Casimir inequalities for a spin-(½, ½, 3/2) Heisenberg strip with three sites, two triangles and one pendant spin per cell

Each cell n ∈ ℤ has spins aₙ, bₙ and cₙ of lengths ½, ½ and 3/2 (ħ = 1), and

H = Σₙ [2 (aₙ·bₙ + aₙ·bₙ₊₁ + bₙ·aₙ₊₁) + 3 (aₙ·aₙ₊₁ + bₙ·cₙ)].

Bound the ground-state energy per cell, e, in exact rationals by adding angular momenta.

Bounds and percentage ranges are rounded outwards (lower ends down, upper ends up), but a fraction's decimal after ≈ is rounded to the nearest. The gap and percentages come from the printed bounds.

Averaged over n, let x = ⟨aₙ·bₙ⟩, y = ⟨aₙ·aₙ₊₁⟩, z = ⟨aₙ·bₙ₊₁ + bₙ·aₙ₊₁⟩/2 and u = ⟨bₙ·cₙ⟩, so that e = 2x + 3y + 4z + 3u. A block here is two groups of spins, with one coupling inside each and one between them. The pairs in a group of total length A add up to [A(A + 1) − Σs(s + 1)]/2, and groups of lengths A ≥ B have a scalar product in [−B(A + 1), AB]. A block's lowest level, averaged over its images under the lattice's symmetries, is a linear inequality on the means, and a linear program combines these.

Single bonds give x ≥ −3/4, y ≥ −3/4, z ≥ −3/4 and u ≥ −5/4, so e ≥ −3/2 − 9/4 − 3 − 15/4 = −21/2 = −10.5.

Blocks of three spins:
- (a₁ + b₁ + a₂)² ≥ 3/4 (spin ½ or more) puts its three pairs' sum at or above (3/4 − 3×3/4)/2, so x + y + z ≥ −3/4 (the last optimum had −9/4).
- a₂·(a₁ + a₃) ≥ −½×(1 + 1), so y ≥ −1/2 (was −3/4).
- b₁·(c₁ + a₂) ≥ −½×(2 + 1), so z + u ≥ −3/2 (was −2).
Then e = 2(x + y + z) + y + 2(z + u) + u ≥ −3/2 − 1/2 − 3 − 5/4 = −25/4 = −6.25. An optimal point is x = 0, y = −1/2, z = −1/4, u = −5/4. Such blocks of four, five or six gain nothing in x, y, z and u alone.

Bring in the uncoupled p = ⟨aₙ·cₙ₊₁ + cₙ·aₙ₊₁⟩/2 and q = ⟨aₙ·cₙ⟩, which must cancel in the end:
- With a₁ + a₂ and b₁ + c₁ of lengths (0, 1), (0, 2), (1, 1) or (1, 2), −2 (a₁ + a₂)·(b₁ + c₁) + 2 a₁·a₂ + b₁·c₁ is at least 0 − 3/2 − 5/4 = −11/4, 0 − 3/2 + 3/4 = −3/4, −2 + 1/2 − 5/4 = −11/4 or −4 + 1/2 + 3/4 = −11/4, so −2x + 2y − 2z + u − 2p − 2q ≥ −11/4.
- With a₂ + b₂ of length 0 or 1, 2 (a₂ + b₂)·(a₁ + c₂ + a₃) + 7 a₂·b₂ is at least 0 − 21/4 = −21/4 or −7 + 7/4 = −21/4, so 7x + 4y + 4z + 2u + 2q ≥ −21/4.
- a₂·(a₁ + b₁ + a₃ + b₃) ≥ −½×(2 + 1), so y + z ≥ −3/4.
- a₂·(a₁ + b₁ + a₃) ≥ −½×(3/2 + 1), so 2y + z ≥ −5/4.
- With a₁ + a₂ of length 0 or 1, −2 c₁·(a₁ + a₂) + 3 a₁·a₂ is at least 0 − 9/4 = −9/4 or −3 + 3/4 = −9/4, so 3y − 2p − 2q ≥ −9/4.
- With c₁ + a₂ of length 1 or 2, 4 b₁·(c₁ + a₂) + c₁·a₂ is at least −4 − 5/4 = −21/4 or −6 + 3/4 = −21/4, so 4z + 4u + p ≥ −21/4.
Then e = (1/27)(−2x + 2y − 2z + u − 2p − 2q) + (8/27)(7x + 4y + 4z + 2u + 2q) + (2/27)(y + z) + (4/9)(2y + z) + (7/27)(3y − 2p − 2q) + (16/27)(4z + 4u + p) ≥ −11/108 − 14/9 − 1/18 − 5/9 − 7/12 − 28/9 = −161/27 ≈ −5.9630. An optimal point is x = 7/54, y = −1/2, z = −1/4, u = −67/54, p = 77/108, q = −73/216.

Bring in the uncoupled r = ⟨aₙ·aₙ₊₂⟩, which must cancel in the end:
- With a₁ + a₂ + c₂ + a₃ of length 0, 1, 2 or 3, 6 b₂·(a₁ + a₂ + c₂ + a₃) + a₁·a₂ + a₁·c₂ + a₁·a₃ + a₂·c₂ + a₂·a₃ + c₂·a₃ is at least 0 − 3 = −3, −6 − 2 = −8, −9 + 0 = −9 or −12 + 3 = −9, so 6x + 2y + 12z + 6u + 2p + q + r ≥ −9.
- With a₁ + a₂ + a₃ of length ½ or 3/2, −c₂·(a₁ + a₂ + a₃) + a₁·a₂ + a₁·a₃ + a₂·a₃ is at least −3/4 − 3/4 = −3/2 or −9/4 + 3/4 = −3/2, so 2y − 2p − q + r ≥ −3/2.
- a₁·a₃ ≤ ½×½, so r ≤ 1/4.
Then e = (1/3)(6x + 2y + 12z + 6u + 2p + q + r) + (5/3)y + (1/3)(2y − 2p − q + r) + u − (2/3)r ≥ −3 − 5/6 − 1/2 − 5/4 − 1/6 = −23/4 = −5.75. An optimal point is x = 1/4, y = −1/2, z = −1/4, u = −5/4, p = 3/4, q = −3/4, r = 1/4.

All two-group blocks of up to six among nine consecutive spins (ordered a₁, b₁, c₁, a₂, …), with 18 unknowns, stay at −23/4. The uncoupled p, q and r were picked with hindsight, by trying subsets of the means in this program's certificate.

From above, take products of blocks in which two groups at full length are coupled to their least total spin. The projection theorem gives the moments, and a bond between blocks has their product. Periods of 1, 2 and 3 cells were searched.
- Single spins, repeated every two cells: point a₁, b₁, c₂ up and c₁, a₂, b₂ down. Then x = 1/4, y = −1/4, z = −1/4 and u = −3/4, so e ≤ −7/2 = −3.5.
- Pairs, repeated every two cells: couple a₁ with a₂ to a singlet, so that ⟨a₁·a₂⟩ = −3/4; couple c₁ with b₁ to total spin 1, pointing up, so that ⟨b₁·c₁⟩ = −5/4, ⟨cᶻ₁⟩ = 5/4 and ⟨bᶻ₁⟩ = −1/4; likewise c₂ with b₂, pointing up. Then x = 0, y = (−3/4 + 0)/2 = −3/8, z = 0 and u = −5/4, so e ≤ −39/8 = −4.875.
- Up to five spins, repeated every three cells: couple a₁ + a₃ (spin 1) with a₂ to total spin ½, pointing up, so that, for example, ⟨a₁·a₂⟩ = −1/2, ⟨aᶻ₁⟩ = 1/3 and ⟨aᶻ₂⟩ = −1/6; couple c₁ with b₁ to total spin 1, pointing up, so that ⟨b₁·c₁⟩ = −5/4, ⟨cᶻ₁⟩ = 5/4 and ⟨bᶻ₁⟩ = −1/4; likewise c₂ with b₂, pointing up; likewise c₃ with b₃, pointing up. Then x = (−2×1/12 + 1/24)/3 = −1/24, y = (−2×1/2 + 1/9)/3 = −8/27, z = (2×1/24 − 4×1/12)/6 = −1/24 and u = −5/4, so e ≤ −44/9 ≈ −4.8889.

Numerically, locally translation-invariant density matrices on 9 spins certify e ≥ −5.454 (2 s for the best cluster tried), and a matrix-product state of bond dimension 32 certifies e ≤ −5.341 (2 s). The gap between the rational bounds −23/4 and −44/9 is 0.861, about 16% of |e| ≈ 5.341. By the numerical bounds, the rational lower bound's own error is 34 to 48% of that gap.

The matrix-product state has x = 0.1123, y = −0.4111, z = −0.1698, u = −1.2178, p = 0.4959, q = −0.4098 and r = 0.1935 (uncertified). Its excess over −23/4, which includes its own error, is the sum of each inequality's slack times its multiplier:

inequality | slack | multiplier | product
6x + 2y + 12z + 6u + 2p + q + r ≥ −9 | 0.2827 | 1/3 | 0.0942
y ≥ −1/2 | 0.0889 | 5/3 | 0.1482
2y − 2p − q + r ≥ −3/2 | 0.2893 | 1/3 | 0.0964
u ≥ −5/4 | 0.0322 | 1 | 0.0322
r ≤ 1/4 | 0.0565 | 2/3 | 0.0377

These products, from the rounded means, add up to 0.4087.

With coupling J on the y and u bonds, e = 2x + Jy + 4z + Ju. Keep to coupled pairs. Other blocks then matter too:
- b₂·(a₁ + a₂ + a₃) ≥ −½×(3/2 + 1), so x + 2z ≥ −5/4.
- b₂·(a₁ + c₂ + a₃) ≥ −½×(5/2 + 1), so 2z + u ≥ −7/4.
- b₂·(a₁ + a₂ + c₂ + a₃) ≥ −½×(3 + 1), so x + 2z + u ≥ −2.

J | optimal x, y, z, u | e ≥
0 to 4/3 | −1/4, 0, −1/2, −3/4 | −5/2 − (3/4)J
4/3 to 2 | −1/4, −1/4, −1/4, −5/4 | −3/2 − (3/2)J
2 to 8 | 0, −1/2, −1/4, −5/4 | −1 − (7/4)J